A two-dimensional donor in a magnetic field, with a flux line: moment bounds

In effective atomic units H = ½(p + A)² − 1/r in the continuum plane, with A_φ = 5r + 0.5/r and no spin. Enclose E, the lowest level that goes as e^(imφ) with m = −3 and vanishes at the origin.

Bounds are rounded outwards (lower ones down, upper ones up). Gaps and percentages come from the printed numbers.

The radial potential is 3.125/r² − 1/r − 12.5 + 12.5r². Without the charge, the lowest radial function is g = r^(5/2) exp(−2.5r²), at 5. Write E = 5 − b. Then b > 0, and dropping the r² term gives b ≤ 158/9.

The true radial function ψ is positive, so μⱼ = ∫rʲgψ dr are moments of a positive measure. Testing the equation against rʲg gives (b + 5j)μⱼ₊₁ = μⱼ + ½j(j + 5)μⱼ₋₁. From μ₀ = 1,
  μ₁ = 1/b
  μ₂ = (μ₁ + 3μ₀)/(b + 5) = (1 + 3b)/[b(5 + b)]
  μ₃ = (μ₂ + 7μ₁)/(b + 10) = (36 + 10b)/[b(5 + b)(10 + b)]
  μ₄ = (μ₃ + 12μ₂)/(b + 15) = (156 + 382b + 36b²)/[b(5 + b)(10 + b)(15 + b)]
  μ₅ = (μ₄ + 18μ₃)/(b + 20) = (9876 + 3730b + 216b²)/[b(5 + b)(10 + b)(15 + b)(20 + b)]
  μ₆ = (μ₅ + 25μ₄)/(b + 25) = (87876 + 198630b + 27766b² + 900b³)/[b(5 + b)(10 + b)(15 + b)(20 + b)(25 + b)]

So every Hankel determinant of the moments is positive. Each is cleared of positive factors here, and solved within the interval left so far.
  μ₀μ₂ − μ₁²: −5 + 3b² > 0, so b ≥ 1.2909.
  μ₁μ₃ − μ₂²: 170 + 25b − 86b² − 9b³ > 0, so b ≤ 1.4429.
  3×3, from μ₀ to μ₄: 13500 − 21500b − 27025b² + 8550b³ + 10440b⁴ + 1754b⁵ + 81b⁶ > 0, so b ≥ 1.3580.
  3×3, from μ₁ to μ₅: 25623000 + 16615500b − 9153250b² − 8163275b³ − 2517195b⁴ − 356943b⁵ − 22997b⁶ − 540b⁷ > 0, so b ≤ 1.3639.
  4×4, from μ₀ to μ₆: 666265500000 + 900425250000b − 352044750000b² − 932408825000b³ − 249166971250b⁴ + 179143883625b⁵ + 123602081250b⁶ + 32554432025b⁷ + 4694457900b⁸ + 400901595b⁹ + 20182206b¹⁰ + 552243b¹¹ + 6318b¹² > 0, so b ≥ 1.3610.

To illustrate, take b a little off the final result. At b = 1.35, μ₁ to μ₄ are 0.740741, 0.589093, 0.508747 and 0.463478, and the matrix from μ₀ has pivots 1.00, 0.0404 and −0.013. At b = 1.38, μ₁ to μ₅ are 0.724638, 0.583799, 0.497035, 0.458036 and 0.439882, and the matrix from μ₁ has pivots 0.725, 0.0267 and −0.025. So both are excluded.

Exact root isolation continues this, with abs(b) taken at the last upper bound:
last moment | degree in b | b ≥ | b ≤ | gap/abs(b) | seconds
μ₂ | 2 | 1 | 18 | 12 | <0.001
μ₃ | 3 | 1.29 | 1.45 | 0.12 | <0.001
μ₄ | 6 | 1.358 | 1.443 | 0.062 | 0.003
μ₅ | 7 | 1.3580 | 1.3639 | 0.0043 | 0.003
μ₆ | 12 | 1.3610 | 1.3639 | 0.0021 | 0.006
μ₇ | 14 | 1.36107 | 1.36135 | 2.1e-4 | 0.009
μ₈ | 20 | 1.36122 | 1.36135 | 9.6e-5 | 0.01
μ₉ | 22 | 1.361223 | 1.361239 | 1.2e-5 | 0.02
μ₁₀ | 30 | 1.3612317 | 1.3612381 | 4.7e-6 | 0.03
μ₁₁ | 33 | 1.36123176 | 1.36123263 | 6.4e-7 | 0.04
So 3.63876737 ≤ E ≤ 3.63876824. First-order theory gives b ≈ √5·Γ(3)/Γ(7/2) ≈ 1.3457, which understates the binding by 1.1%.